A spin glass with unequal bonds on the Shastry–Sutherland lattice, repeating every 16 sites

The infinite Shastry–Sutherland lattice has sites (1,−2), (−2,−1), (2,1), (−1,2), repeated with periods (6,0) and (0,6), with metric R² = x² + y². Spins σ = ±1 have H = −Σ J σσ′, with bonds on the pairs at R² = 8 and those at 10. The couplings have periods (12,0) and (0,12). A cell's sites are a (1,−2), b (7,−2), c (−2,−1), d (4,−1), e (2,1), f (8,1), g (−1,2), h (5,2), i (1,4), j (7,4), k (−2,5), l (4,5), m (2,7), n (8,7), o (−1,8), p (5,8). Two letters name a bond, which may cross into the next cell. Unless listed, J = 1.

Sample 1: J = −1 on ac, eg, fg, kn; J = −2 on ei, ko, lp, np; J = 2 on am, fj, jk; J = −3 on ao, co; J = 3 on bc, bp, cf, dh, dp, eh, ik, il.
Sample 2: J = −1 on ac, ad, eg, hj, ko; J = −2 on ao, bc, bn, ei, gk, il, kn; J = 2 on bp, cf, de, fj, mo; J = 3 on ae, fh, jn, no.
Sample 3: J = −1 on ac, bn, bp, cf, co, eh, fg, hj, im, jn, ko, no; J = 2 on ad, dh, fh, fj, gi, ik, il, jk, mo; J = −3 on ei; J = 3 on ae, am, ao, de, hl, lm.
Sample 4: J = −1 on bf, cg, co, dp, eh, hj; J = −2 on bp, hl; J = 2 on am, ao, bn, de, fj, il, im, jn, lm, mo, no; J = −3 on jk; J = 3 on ae, bc, dh, fh, ik, mp.

Bound each sample's ground-state energy per cell, E₀, over all configurations of the infinite lattice.

Per cell, E = −S + 2W, where S is the sum of the strengths |J|, and W is that sum over the broken (positive) terms. A loop with a negative product of J is frustrated: it must break a bond. If such loops are weighted so that those through each term add to at most its strength, their total weight is at most W. Those tried here repeat no letter, and loops must close in the infinite lattice.

Sample 1 has S = 67. Its shortest candidates have 3 terms (aco, amo, bnp, cfg, jkn, lmp), and the best weights give W ≥ 6. Breaking ac, bn, cg, jn, lm, mo in every cell would pay for these, but gives ehli no break. Allowing up to 4, 5 terms (14, 32 candidates) gives 7, 10.
The certificate puts weight 1 on amo, aco, bnp, jkn, ehli, fgkj, ilpm, aegco, adplm, ehjli. So E₀ ≥ −67 + 2·10 = −47.
Setting σ = +1 only on n, o breaks ac, bn, eg, ei, fg, jn, lp, mo, so W = 10 and E₀ = −47. The shortest loops proved 60% of W. A ground state can break terms with spare strength only at zero density, and here these are bc, bd, bf, bp, cf, co, de, dh, dp, eh, fh, fj, gi, ik, ko, no, np.

Sample 2 has S = 60. Its shortest candidates have 3 terms (ade, amo, bcf, bnp, fhj, gik, hjl, ilm, jkn), and the best weights give W ≥ 8. Breaking ad, am, bf, gi, hj, im, jk, np in every cell would pay for these, but gives egki no break. Allowing up to 4, 5, 6 terms (19, 33, 77 candidates) gives 8, 10, 11.
The certificate puts weight 1 on amo, ade, bnp, bcf, fhj, gik, ilm, jkn, bnjlp, bcfhd, aedpmo. So E₀ ≥ −60 + 2·11 = −38.
Setting σ = −1 only on b, c, d, g, i, m, o, p, and reversing all spins with each step of (12,0), breaks am, bf, de, dh, hj, ik, jk, lm, lp, np, so W = 11 and E₀ = −38. The shortest loops proved 73% of W. Strength is spare on ac, ae, cg, co, eg, eh, ei, fg, fh, fj, gk, hl, il, jn, kn, ko, no.

Sample 3 has S = 63. Its shortest candidates have 3 terms (bcf, bdp, deh, egi, fhj, hjl, ilm, jkn), and the best weights give W ≥ 7. Breaking bc, bd, eg, eh, hj, im, jn in every cell would pay for these, but gives fgkj no break. Allowing up to 4, 5 terms (18, 38 candidates) gives 8, 10.
The certificate puts weight 1 on deh, egi, ilm, ikoml; 1/2 on bcf, fhj, hjl, jkn, bcon, bdpn, fgkj, jlpn, adbpm, bfhdp, cfjkg, fgikj. So E₀ ≥ −63 + 2·10 = −43.
Setting σ = +1 only on c, g, i, k, n breaks bc, bp, eg, eh, hj, il, jk, np, so W = 10 and E₀ = −43. The shortest loops proved 70% of W. Strength is spare on ac, ad, ae, am, ao, cg, co, de, dh, ei, fh, gi, hl, ik, kn, lm, lp, mo, mp, no.

Sample 4 has S = 67. Its shortest candidates have 3 terms (aco, bcf, bnp, cfg, deh, fhj, jkn), and the best weights give W ≥ 6. Breaking ac, cf, eh, hj, kn, np in every cell would pay for these, but gives adpm no break. Allowing up to 4, 5 terms (17, 29 candidates) gives 10, 11.
The certificate puts weight 1 on aco, bnp, cfg, deh, fhj, jkn, adpm, bdhf, fhlj, jkon, deilh. So E₀ ≥ −67 + 2·11 = −45.
Setting σ = +1 only on b, d, f, h, n, and reversing all spins with each step of (12,0), breaks ad, bf, cg, co, de, fj, jn, np, so W = 11 and E₀ = −45. The shortest loops proved 55% of W. Strength is spare on ae, am, ao, bc, bn, bp, eg, gi, gk, ik, il, im, jk, lm, lp, mo, mp, no.

All this took 0.3 s, with the cell's loops already listed.